The hyperfine ground state of an organic radical with 13 nuclei

A spin 1/2, S₁, has H = Σ A S₁·I (model values, MHz) with 1 × ¹³C (I = 1/2, A = 40), 2 × ²H (I = 1, A = 20), 2 × ¹H (I = 1/2, A = 15), 1 × ¹H (I = 1/2, A = 12), 1 × ²H (I = 1, A = 10), 2 × ¹H (I = 1/2, A = 3), 2 × ²H (I = 1, A = −1) and 2 × ¹H (I = 1/2, A = −2). Bound the lowest energy E₀.

Bounds are rounded outwards (lower ones down, upper ones up), term by term in the sums for δ and for the coupled state. Errors come from the printed bounds.

E₀ is at least the sum of the minima of H's parts, and for spins a ≤ b a dot product lies between −a(b+1) and ab. Nucleus by nucleus, E₀ ≥ −40×(1/2)×(1/2 + 1) − 2×20×(1/2)×(1 + 1) − 2×15×(1/2)×(1/2 + 1) − 12×(1/2)×(1/2 + 1) − 10×(1/2)×(1 + 1) − 2×3×(1/2)×(1/2 + 1) − 2×1×(1/2)×1 − 2×2×(1/2)×(1/2) = −118.

Call the groups' total spins S₂ to S₉. A star of bonds has no sign problem, so by Perron–Frobenius the ground state has each at its largest size, K = 1/2 for S₂, 2×1 = 2 for S₃, 2×1/2 = 1 for S₄, 1/2 for S₅, 1 for S₆, 2×1/2 = 1 for S₇, 2×1 = 2 for S₈ and 2×1/2 = 1 for S₉. Lieb–Mattis gives its total spin, S = |1/2 + 2 + 1 + 1/2 + 1 + 1 − 2 − 1 − 1/2| = 5/2. The collinear state gives E₀ ≤ −(1/2)×(40×1/2 + 20×2 + 15×1 + 12×1/2 + 10×1 + 3×1 + 1×2 + 2×1) = −49, and group by group E₀ ≥ −40×(1/2)×(1/2 + 1) − 20×(1/2)×(2 + 1) − 15×(1/2)×(1 + 1) − 12×(1/2)×(1/2 + 1) − 10×(1/2)×(1 + 1) − 3×(1/2)×(1 + 1) − 1×(1/2)×2 − 2×(1/2)×1 = −99.

Slice the couplings into nested layers, each with one coupling to a sum of spins S(…):
  20 S₁·S₂ ≥ −20×(1/2)×(1/2 + 1) = −15
  5 S₁·S(2,3) ≥ −5×(1/2)×(5/2 + 1) = −8.75
  3 S₁·S(2,3,4) ≥ −3×(1/2)×(7/2 + 1) = −6.75
  2 S₁·S(2,3,4,5) ≥ −2×(1/2)×(4 + 1) = −5
  7 S₁·S(2…6) ≥ −7×(1/2)×(5 + 1) = −21
  3 S₁·S(2…7) ≥ −3×(1/2)×(6 + 1) = −10.5
  −S₁·S₈ ≥ −1×(1/2)×2 = −1
  −2 S₁·S₉ ≥ −2×(1/2)×1 = −1
So E₀ ≥ −69.

The negative couplings give at least −2, and the positive ones can be treated better. For spin 1/2 and A > 0 the ground state has every group up and the central spin down, mixed with single flip-flops. Its energy is −ΣAK/2 − δ, where the secular equation reads δ = Σ A²K/(2ΣAK + 2δ − A). Here 2ΣAK = 188 and A²K = 40²×1/2 = 800, 20²×2 = 800, 15²×1 = 225, 12²×1/2 = 72, 10²×1 = 100, 3²×1 = 9. The right side falls with δ, so upper and lower bounds alternate, starting from half the largest A:
  δ ≤ 20 gives δ ≥ 800/188 + 800/208 + 225/213 + 72/216 + 100/218 + 9/225 ≥ 4.255 + 3.846 + 1.056 + 0.333 + 0.458 + 0.04 = 9.988
  δ ≥ 9.988 gives δ ≤ 800/167.976 + 800/187.976 + 225/192.976 + 72/195.976 + 100/197.976 + 9/204.976 ≤ 4.77 + 4.26 + 1.17 + 0.37 + 0.51 + 0.05 = 11.13
  δ ≤ 11.13 gives δ ≥ 800/170.26 + 800/190.26 + 225/195.26 + 72/198.26 + 100/200.26 + 9/207.26 ≥ 4.698 + 4.204 + 1.152 + 0.363 + 0.499 + 0.043 = 10.959
  δ ≥ 10.959 gives δ ≤ 800/169.918 + 800/189.918 + 225/194.918 + 72/197.918 + 100/199.918 + 9/206.918 ≤ 4.709 + 4.213 + 1.155 + 0.364 + 0.501 + 0.044 = 10.986
So E₀ ≥ −2 − (188/4 + 10.986) = −59.986.

From above, couple spins of sizes a and b to c (a ⊗ b → c), step by step. In a coupled state Sᵢ acts as gᵢS(X) (projection theorem), with g = 1 at first. Joining X to Y adds the energy G times the product S(X)·S(Y), where G = Σ A gᵢgⱼ over the bonds between them:
  Align S(3,4,5,6) to 9/2: g = 1/9 for spin 1/2, 2/9 for spin 1 and 4/9 for spin 2.
  S(3,4,5,6) with S₉, 9/2 ⊗ 1 → 7/2: product (15.75 − 24.75 − 2)/2 = −5.5, G = 0, energy 0; g scales by (24.75 − 5.5)/15.75 = 11/9 and −2/9.
  S₂ with S(3,4,5,6,9), 1/2 ⊗ 7/2 → 4: product (20 − 0.75 − 15.75)/2 = 1.75, G = 0, energy 0; g scales by (0.75 + 1.75)/20 = 1/8 and 7/8.
  S₁ with S(2…6,9), 1/2 ⊗ 4 → 7/2: product (15.75 − 0.75 − 20)/2 = −2.5, G = 40×(1/8) + 20×(77/162) + 15×(77/324) + 12×(77/648) + 10×(77/324) − 2×(−7/36) = 7213/324, energy < −55.6558; g scales by (0.75 − 2.5)/15.75 = −1/9 and 10/9.
  S(1…6,9) with S₇, 7/2 ⊗ 1 → 9/2: product (24.75 − 15.75 − 2)/2 = 3.5, G = 3×(−1/9) = −1/3, energy −7/6; g scales by (15.75 + 3.5)/24.75 = 7/9 and 2/9.
  S(1…7,9) with S₈, 9/2 ⊗ 2 → 5/2: product (8.75 − 24.75 − 6)/2 = −11, G = −1×(−7/81) = 7/81, energy −77/81.
So E₀ ≤ −55.6558 − 7/6 − 77/81 < −57.773, with S = 5/2.

Diagonalizing 1578 states certifies −59.851 ≤ E₀ ≤ −59.850 MHz. Measured from the upper end, and relative to the 10.85 that it gains below the collinear state, the errors are 536% for nuclei, 361% for groups, 84% for layers, 1.3% for δ and 19% for the coupled state. At total Sᶻ = 5/2, ⟨Sᶻ⟩ ≈ −0.330 for S₁, 0.375 for S₂, 1.632 for S₃, 0.826 for S₄, 0.416 for S₅, 0.838 for S₆, 0.879 for S₇, −1.426 for S₈ and −0.711 for S₉, which add up to it apart from rounding.